CN¹²⁺ at a bond length of 0.6: bounding the mean distance from the nucleus of charge 6 from both sides by a moment bootstrap

An electron moves around two fixed nuclei on the z axis: A, of charge 7, at z = −0.3, and B, of charge 6, at z = 0.3. Its distances are a from A and b from B. E is the ground-state energy. In atomic units, without the constant Coulomb energy between A and B,
  H = −∇²/2 + V, with V = −7/a − 6/b.
Take it as known from a trial state that E ≤ −35.1946. The trial state's other means are not bounds, however. The task is to bound the mean distance from the nucleus of charge 6 in the exact state, without a basis set.

The configurations are |a − b| ≤ 0.6 ≤ a + b. Let c = (a² + b² − 0.36)/(2ab), the cosine of the angle between the directions to A and B. The lowest state is unique and has no nodes, so it is a function of a and b. With Δ = ∇²,
  |∇a|² = 1, |∇b|² = 1, ∇a·∇b = c, Δa = 2/a, Δb = 2/b.
The quantity to bound is the mean of O = b. In the trial state, which comes from a large variational calculation, this mean is about 0.559 (computed).

Let ψ be the lowest state, ⟨X⟩ the mean of X with weight |ψ|², and g = ∇ ln ψ. For any function f, ⟨f(H − E)⟩ = 0, which after integrating by parts reads
  ⟨f|g|²/2 + f(V − E) − Δf/4⟩ = 0.
For any vector field Y, integrating by parts gives
  ⟨Y·g + div Y/2⟩ = 0,
where div(h∇v) = ∇h·∇v + hΔv. Here Y and ∇f must stay bounded near the charges, have no jumps, and grow at most like a power, so that no boundary term is left. The bootstrap keeps a few of these identities, forgets that they come from a wave function, and allows any probability distribution of the configuration and of g that satisfies them. The bound is the most extreme mean of any allowed distribution. An identity that this distribution already satisfies can't improve it alone. One that it violates may not either, if other distributions tie with it. To prove a bound, add the identities with multipliers, so that f and Y become sums. Completing the square in g gives
  ⟨f(V − E) − Δf/4 + div Y/2 − |Y|²/(2f)⟩ ≤ 0, provided that f ≥ 0.
As f ≥ 0, this stays true with E raised to −35.1946. Call the function in these brackets U. Then if O + U ≥ C everywhere, ⟨O⟩ ≥ C, and if O − U ≤ C everywhere, ⟨O⟩ ≤ C. “Proved” means that this was verified rigorously for all configurations by Bernstein subdivision. Proved bounds are rounded outwards. Limits are for ε → 0⁺, and a vanishing probability can still add to a mean that is large there. The distributions are rounded, so they meet even the kept identities only to within about 3% of their terms.

Each round scans a list of 27 simple identities (26 for the upper bound) for single additions, taking each f with its matching Y. It also looks for groups, by adding all the identities up to some degree and, if they gain, dropping the least useful in turn. It sets aside additions that gain too little, are numerically doubtful, or would bring more than 6 new identities or 14 in all. Of the rest it keeps the one with the largest estimate of ln(old gap/new gap)/(n + 1), even if another has a better bound. Here n is the number of identities added, and the gap is to the trial state's mean of O. Any other additions shown are picked afterwards, and only if their bounds are worse and don't nearly tie. The tests on the distributions also come afterwards, and play no part in the choice.

First the lower bound. Start with (1), (2) and (3):
  (1) f = 1: ⟨|g|²⟩/2 − 7⟨1/a⟩ − 6⟨1/b⟩ − E = 0.
  (2) Y = ∇a: ⟨∇a·g⟩ + ⟨1/a⟩ = 0.
  (3) Y = ∇b: ⟨∇b·g⟩ + ⟨1/b⟩ = 0.
With f = 0.0001 and Y = 0.001∇a + 0.003∇b, ⟨O⟩ ≥ 0.02 is proved.

Round 1. Some of the candidate identities:
  (4) f = a: ⟨a|g|²⟩/2 − ⟨1/a⟩/2 − 7 − 6⟨a/b⟩ − E⟨a⟩ = 0.
  (5) Y = a∇a: ⟨a∇a·g⟩ + 3/2 = 0.
  (6) Y = a∇b: ⟨a∇b·g⟩ + ⟨a/b⟩ + ⟨c⟩/2 = 0.
  (7) f = a²: ⟨a²|g|²⟩/2 − 3/2 − 6⟨a²/b⟩ − 7⟨a⟩ − E⟨a²⟩ = 0.
  (8) Y = a²∇a: ⟨a²∇a·g⟩ + 2⟨a⟩ = 0.
  (9) Y = a²∇b: ⟨a²∇b·g⟩ + ⟨a²/b⟩ + ⟨ac⟩ = 0.
  (10) f = b: ⟨b|g|²⟩/2 − ⟨1/b⟩/2 − 6 − 7⟨b/a⟩ − E⟨b⟩ = 0.
  (11) Y = b∇a: ⟨b∇a·g⟩ + ⟨b/a⟩ + ⟨c⟩/2 = 0.
  (12) Y = b∇b: ⟨b∇b·g⟩ + 3/2 = 0.
Adding identities to those kept so far would give (computed):
  (4), (5) and (6): ⟨O⟩ ≥ 0.32
  (7), (8) and (9): ⟨O⟩ ≥ 0.41
  (10), (11) and (12): ⟨O⟩ ≥ 0.15
Keep (7), (8) and (9). Leaving one of them out would give, for example (computed):
  (7) and (8) alone: ⟨O⟩ ≥ 0.12
With f = 0.016 + 0.144a² and Y = (0.13 + 0.1a²)∇a + (0.026 + 1.1a²)∇b, ⟨O⟩ ≥ 0.4 is proved.
The allowed distribution with the smallest ⟨O⟩ is about this one (computed), which no wave function has:
  probability 0.45 at a = 0.184, b = 0.471 (on the side of A), with g = −6.39∇a − 3.03∇b
  probability 0.34 at a = 0.602, b = 0.137 (on the side of B), with g = −2.44∇a − 6.23∇b
  probability 0.21 at a = 0.1, b = 0.7 (on the axis, on the side of A), with g = −7.51∇a − 2.1∇b
  probability 0.015ε² at a = 1/ε, b = 1/ε + 0.6 (far away, on the axis, on the side of A), with g = −0.69∇a − 7.64∇b

Round 2. Some of the candidate identities, tested on this distribution with E = −35.1946:
  (10) as above.
    Here the left side is 10.8 − 1.9 − 6.0 − 18.9 + 14.3 ≈ −1.7.
  (4) as above.
    Here the left side is 7.1 − 2.6 − 7.0 − 10.2 + 10.9 ≈ −1.8.
  (13) Y = ab∇b: ⟨ab∇b·g⟩ + 3⟨a⟩/2 + ⟨bc⟩/2 = 0.
    Here the left side is −0.418 + 0.463 + 0.013 ≈ 0.058.
  (12) as above.
    Here the left side is −1.54 + 1.50 ≈ −0.04.
  (11) as above.
    Here the left side is −2.53 + 2.70 − 0.009 ≈ 0.16.
  (6) as above.
    Here the left side is −1.47 + 1.70 − 0.009 ≈ 0.22.
Adding identities to those kept so far would give (computed):
  (13): no gain (meaning under about 1% of what is left to gain)
  (12): no gain
  (11): ⟨O⟩ ≥ 0.409
  (6): ⟨O⟩ ≥ 0.410
  (4) and (10): ⟨O⟩ ≥ 0.446
Keep (4) and (10). Leaving one of them out would give, for example (computed):
  (10) alone: ⟨O⟩ ≥ 0.410
  (4) alone: ⟨O⟩ ≥ 0.424
With f = 0.03 − 0.014a − 0.009b + 0.154a² and Y = (0.166 + 0.06a²)∇a + (0.03 + 1.2a²)∇b, ⟨O⟩ ≥ 0.443 is proved.
The allowed distribution with the smallest ⟨O⟩ is about this one (computed), which no wave function has:
  probability 0.379 at a = 0.17, b = 0.43 (between A and B, on the side of A), with g = −5.95∇a − 2.29∇b
  probability 0.24 at a = 0.613, b = 0.143 (on the side of B), with g = −2.42∇a − 6.17∇b
  probability 0.16 at a = 0.074, b = 0.674 (on the axis, on the side of A), with g = −7.01∇a − 1.5∇b
  probability 0.14 at a = 0.32, b = 0.92 (on the axis, on the side of A), with g = −5.21∇a − 4.63∇b
  probability 0.081 at a = 0.617, b = 0.153 (on the side of B), with g = −2.4∇a − 6.19∇b

Round 3. Some of the candidate identities, tested on this distribution with E = −35.1946:
  (6) as above.
    Here the left side is −1.62 + 1.57 − 0.005 ≈ −0.06.
  (13) as above.
    Here the left side is −0.564 + 0.477 + 0.042 ≈ −0.045.
  (14) f = ab: ⟨ab|g|²⟩/2 − ⟨a/b⟩/2 − ⟨b/a⟩/2 − 6⟨a⟩ − 7⟨b⟩ − ⟨c⟩/2 − E⟨ab⟩ = 0.
    Here the left side is 3.19 − 0.79 − 1.45 − 1.91 − 3.12 + 0.005 + 3.72 ≈ −0.36.
  (12) as above.
    Here the left side is −1.90 + 1.50 ≈ −0.40.
  (11) as above.
    Here the left side is −2.96 + 2.89 − 0.005 ≈ −0.08.
Adding identities to those kept so far would give (computed):
  (6), (13) and (14): ⟨O⟩ ≥ 0.486
  (12): ⟨O⟩ ≥ 0.453
  (11): ⟨O⟩ ≥ 0.449
Keep (6), (13) and (14). Leaving one of them out would give, for example (computed):
  (6) and (13) alone: ⟨O⟩ ≥ 0.448
  (6) and (14) alone: ⟨O⟩ ≥ 0.449
With f = 0.0453 + 0.04a − 0.02b + 0.097a² − 0.085ab and Y = (0.228 − 0.06a²)∇a + (0.051 + 0.37a + 0.9a² − 0.8ab)∇b, ⟨O⟩ ≥ 0.483 is proved.
The allowed distribution with the smallest ⟨O⟩ is left out, because once rounded it would make an addition that gains look useless.

Round 4. Some of the candidate identities:
  (15) f = a³: ⟨a³|g|²⟩/2 − 3⟨a⟩ − 6⟨a³/b⟩ − 7⟨a²⟩ − E⟨a³⟩ = 0.
  (16) Y = a³∇b: ⟨a³∇b·g⟩ + ⟨a³/b⟩ + 3⟨a²c⟩/2 = 0.
  (17) Y = a³∇a: ⟨a³∇a·g⟩ + 5⟨a²⟩/2 = 0.
  (18) Y = b²∇a: ⟨b²∇a·g⟩ + ⟨b²/a⟩ + ⟨bc⟩ = 0.
Adding identities to those kept so far would give (computed):
  (12): no gain
  (11): ⟨O⟩ ≥ 0.487
  (5): ⟨O⟩ ≥ 0.488
  (15), (16) and (17): ⟨O⟩ ≥ 0.504
  (18): ⟨O⟩ ≥ 0.488
Keep (15), (16) and (17). Leaving one of them out would give, for example (computed):
  (15) and (16) alone: ⟨O⟩ ≥ 0.500
  (15) and (17) alone: ⟨O⟩ ≥ 0.494
With f = 0.0422 + 0.11a − 0.018b − 0.1476a² − 0.11ab + 0.34a³ and Y = (0.245 − 0.17a² + 0.6a³)∇a + (0.04 + 0.68a − 0.4a² − ab + 2a³)∇b, ⟨O⟩ ≥ 0.502 is proved.

Now the upper bound. Start with (1), (2) and (3).
No bound is found with these alone, so the search first adds (10), (11) and (12).
With f = 0.0006 + 0.081b and Y = (0.58b − 0.003)∇a + (0.059 − 0.033b)∇b, ⟨O⟩ ≤ 0.604 is proved.
The allowed distribution with the largest ⟨O⟩ is about this one (computed), which no wave function has:
  probability 0.593 at a = 0.54, b = 0.76 (on the side of A), with g = −7.04∇a − 0.55∇b
  probability 0.25 at a = 0.042, b = 0.558 (between A and B, on the side of A), with g = −7∇a − 0.89∇b
  probability 0.14 at a = 0.694, b = 0.094 (on the axis, on the side of B), with g = −6.27∇a − 6.81∇b
  probability 0.017 at a = 0.58, b = 0.02 (between A and B, on the side of B), with g = −3.9∇a − 26.3∇b

Round 1. Some of the candidate identities, tested on this distribution with E = −35.1946:
  (19) f = b²: ⟨b²|g|²⟩/2 − 3/2 − 7⟨b²/a⟩ − 6⟨b⟩ − E⟨b²⟩ = 0.
    Here the left side is 10.9 − 1.5 − 17.4 − 3.6 + 14.8 ≈ 3.2.
  (20) Y = b²∇b: ⟨b²∇b·g⟩ + 2⟨b⟩ = 0.
    Here the left side is −1.23 + 1.21 ≈ −0.02.
  (5) as above.
    Here the left side is −3.48 + 1.50 ≈ −1.98.
  (14) as above.
    Here the left side is 7.59 − 0.98 − 2.09 − 2.63 − 4.23 − 0.12 + 9.10 ≈ 6.64.
  (21) Y = ab∇a: ⟨ab∇a·g⟩ + 3⟨b⟩/2 + ⟨ac⟩/2 = 0.
    Here the left side is −1.95 + 0.91 + 0.14 ≈ −0.90.
  (13) as above.
    Here the left side is −1.28 + 0.66 + 0.08 ≈ −0.54.
  (6) as above.
    Here the left side is −3.00 + 1.97 + 0.12 ≈ −0.91.
  (18) as above.
    Here the left side is −3.02 + 2.49 + 0.15 ≈ −0.38.
  (4) as above.
    Here the left side is 19.7 − 3.6 − 7.0 − 11.8 + 15.4 ≈ 12.7.
Adding identities to those kept so far would give (computed):
  (5): ⟨O⟩ ≤ 0.599
  (13), (14) and (21): ⟨O⟩ ≤ 0.599
  (6): ⟨O⟩ ≤ 0.600
  (4), (5) and (6): ⟨O⟩ ≤ 0.593
  (18), (19) and (20): ⟨O⟩ ≤ 0.588
Keep (18), (19) and (20). Leaving one of them out would give, for example (computed):
  (19) and (20) alone: ⟨O⟩ ≤ 0.589
  (18) and (19) alone: ⟨O⟩ ≤ 0.598
With f = 0.0013 + 0.0745b + 0.019b² and Y = (−0.002 + 0.56b + 0.1b²)∇a + (0.0568 − 0.044b + 0.05b²)∇b, ⟨O⟩ ≤ 0.589 is proved.
The allowed distribution with the largest ⟨O⟩ is about this one (computed), which no wave function has:
  probability 0.279 at a = 0.17, b = 0.77 (on the axis, on the side of A), with g = −6.99∇a − 0.75∇b
  probability 0.26 at a = 0.062, b = 0.538 (between A and B, on the side of A), with g = −7∇a − ∇b
  probability 0.24 at a = 0.32, b = 0.56 (on the side of A), with g = −7∇a − 0.98∇b
  probability 0.17 at a = 0.511, b = 0.56 (on the side of A), with g = −7∇a − 0.98∇b
  probability 0.041 at a = 0.72, b = 0.12 (on the axis, on the side of B), with g = −6.34∇a − 4.97∇b
  probability 0.01 at a = 0.575, b = 0.025 (between A and B, on the side of B), with g = −3.8∇a − 17.6∇b

Round 2. Some of the candidate identities, tested on this distribution with E = −35.1946:
  (4) as above.
    Here the left side is 8.54 − 3.50 − 7.00 − 5.16 + 9.24 ≈ 2.12.
  (5) as above.
    Here the left side is −1.91 + 1.50 ≈ −0.41.
  (13) as above.
    Here the left side is −0.537 + 0.394 + 0.068 ≈ −0.075.
  (6) as above.
    Here the left side is −1.16 + 0.86 + 0.08 ≈ −0.22.
  (8) as above.
    Here the left side is −0.766 + 0.525 ≈ −0.241.
Adding identities to those kept so far would give (computed):
  (4), (5), (6) and (13): ⟨O⟩ ≤ 0.5775
  (8): no gain
  (5): no gain
Keep (4), (5), (6) and (13). Leaving one of them out would give, for example (computed):
  (4), (5) and (13) alone: ⟨O⟩ ≤ 0.5855
  (4), (5) and (6) alone: ⟨O⟩ ≤ 0.5867
With f = 0.03573 − 0.0521a + 0.0716b + 0.051b² and Y = (0.234 − 0.4a + 0.4b + 0.5b²)∇a + (0.043 + 0.1a + 0.074b − 0.16ab − 0.0003b²)∇b, ⟨O⟩ ≤ 0.5783 is proved.
One more round was tried, but did not end in a better proved bound.

Together, 0.502 ≤ ⟨O⟩ ≤ 0.5783.